Density-matrix conditions for a seven-site cluster with 14 bonds in the extended Hubbard model

The seven sites have one orbital each, and the 14 bonds are 1–2–…–7, 1–3, 1–7, 2–5, 2–7, 3–6, 3–7, 4–7 and 5–7. The Hamiltonian is H = −t Σ hᵢⱼ + U Σ nᵢ↑nᵢ↓ + V Σ (nᵢ − 1)(nⱼ − 1), where hᵢⱼ = Σσ (c†ᵢσ cⱼσ + h.c.) hops along a bond. Here t = 1, U = 12 and V = 3 on the bonds, so energies are in units of t.

We bound E₀, the lowest energy of this finite lattice model with four electrons and any spin, by minimizing ⟨H⟩ under conditions that every two-electron density matrix obeys. The dual solutions are verified in interval arithmetic.

Bounds are rounded outwards (lower ones down, upper ones up). Gaps, gains and their percentages come from the printed numbers, and those marked ≤ are rounded up.

The one-electron levels are −4.194, −0.860, 0 (twice), 1, 1.551 and 2.503, so four free electrons close a shell below a gap of 0.860. The best determinant found, which breaks spin symmetry with |n↑ − n↓| up to 0.90, gives E₀ ≤ −3.756 and a Lanczos vector of spin 0 over 441 determinants gives E₀ ≤ −4.424, a correlation energy of 0.668.

Averaged over spin rotations and the symmetry (4↔6), the one- and two-electron density matrices have 437 distinct entries, which fix ⟨H⟩ and are tied by ⟨Σnᵢ⟩ = 4 and ⟨c†c(Σnᵢ − 4)⟩ = 0. Condition D asks for ⟨A†A⟩ ≥ 0 for every combination A of products cc, which gives blocks of 28 singlet and 21 triplet pairs. Alone, it lets all 6 electron pairs take the ground state of two electrons with the one-body terms divided by 3, after the products of charges are expanded. That energy is at least −9.6019 for a singlet and −9.4395 for a triplet, so E₀ ≥ 42 + 6×(−9.6019) = −15.6114. This puts 2.71 electrons in one orbital.

Q does the same for c†c†, and G for c†c less a constant, with 49 charge and 49 spin operators. T1 and T2 ask for ⟨A†A + AA†⟩ ≥ 0 with A made of ccc or of c†cc, in which three-electron terms cancel; T2 has 343 spin-½ and 147 spin-3/2 operators. Symmetry splits the blocks further.

conditions | largest block | seconds | E₀ ≥ | gap/correlation energy
DQ | 22 | 0.2 | −8.854 | 663%
DG | 37 | 0.3 | −4.756 | 50%
DQG | 37 | 0.3 | −4.732 | 46%
DQG + T1 | 76 | 0.8 | −4.645 | 33%
DQG + T2 terms within a bond | 72 | 0.5 | −4.730 | 46%
DQG + T2 terms on any two sites | 99 | 0.7 | −4.711 | 43%
DQG + T1 + T2 | 234 | 7.5 | −4.507 | 12%

The optima found violate the missing conditions by these lowest eigenvalues, for A with a unit vector of coefficients over distinct products of spin orbitals.

optimum | Q (singlet, triplet) | G (charge, spin) | T1 (spin ½, 3/2) | T2 (spin ½, 3/2)
D | −0.96, −0.96 | −1.8, −2.7 | −0.98, −0.98 | −2.7, −2.7
DQ | imposed | −0.54, −0.37 | −0.31, −0.14 | −0.62, −0.54
DG | −0.037, ≥ 0 | imposed | −0.055, −0.034 | −0.082, −0.052
DQG | imposed | imposed | −0.047, −0.034 | −0.056, −0.054
DQG + T1 | imposed | imposed | imposed | −0.027, −0.046

A most violated T2 operator at the DQG optimum has 1%, 40% and 59% of its weight on one, two and three sites. Of the 0.225 that T1 and T2 gain together, T1 alone brings 39% and T2 within bonds 1%. Taking one block out of DQG lowers its unrounded bound by 3.847 for G's charge block, 2.295 for D's singlets, 0.307 for G's spin block, 0.092 for D's triplets and 0.024 for Q's singlets, and by under 0.001 for Q's triplets. Some of the uncertified optimal moments compare with the symmetry-averaged trial state's as follows.

moment | DQ | DQG | all five | trial state
⟨n₁⟩ | 0.134 | 0.403 | 0.424 | 0.443
⟨n₂⟩ | 0.725 | 0.438 | 0.436 | 0.417
⟨n₃⟩ | 0.914 | 1.012 | 1.029 | 1.054
⟨n₄⟩ | 0.336 | 0.130 | 0.115 | 0.090
⟨n₅⟩ | 0.852 | 0.894 | 0.891 | 0.907
⟨n₁↑n₁↓⟩ | 0.0001 | 0.002 | 0.003 | 0.005
⟨n₂↑n₂↓⟩ | 0.001 | 0.002 | 0.004 | 0.006
⟨n₃↑n₃↓⟩ | 0.016 | 0.087 | 0.100 | 0.111
⟨n₄↑n₄↓⟩ | 0.0002 | 0.0003 | 0.0004 | 0.001
⟨n₅↑n₅↓⟩ | 0.005 | 0.026 | 0.024 | 0.024
⟨h₁₂⟩ | 0.478 | 0.778 | 0.792 | 0.830
⟨h₁₃⟩ | 0.358 | 0.792 | 0.836 | 0.910
⟨h₁₇⟩ | 0.396 | 0.428 | 0.399 | 0.341
⟨h₂₃⟩ | 0.170 | 0.756 | 0.806 | 0.867
⟨h₂₅⟩ | 0.273 | 0.130 | 0.084 | 0.007
⟨S₁·S₂⟩ | −0.005 | −0.021 | −0.025 | −0.022
⟨S₁·S₃⟩ | −0.021 | −0.222 | −0.241 | −0.282
⟨S₁·S₇⟩ | −0.024 | −0.077 | −0.072 | −0.059
⟨S₂·S₃⟩ | −0.022 | −0.219 | −0.226 | −0.247
natural occupation 1 | 1.603 | 1.785 | 1.778 | 1.776
natural occupation 2 | 0.879 | 1.268 | 1.329 | 1.436
natural occupation 3 | 0.731 | 0.580 | 0.557 | 0.531
natural occupation 4 | 0.397 | 0.305 | 0.275 | 0.243

As the electron number N varies, the first three rungs give these lower bounds.

N | best determinant | trial spin | E₀ ≤ | DQ | DG | DQG | last gap/correlation energy
2 | 9.38259 | 0 | 8.64232 | 8.64231 | 8.64231 | 8.64231 | ≤0.01%
3 | 0.391 | 1/2 | −0.110 | −0.875 | −0.260 | −0.244 | 27%
4 | −3.756 | 0 | −4.424 | −8.854 | −4.756 | −4.732 | 46%
5 | −4.332 | 1/2 | −5.210 | −16.344 | −6.538 | −6.535 | 151%
6 | −4.274 | 0 | −5.251 | −24.592 | −6.757 | −6.738 | 152%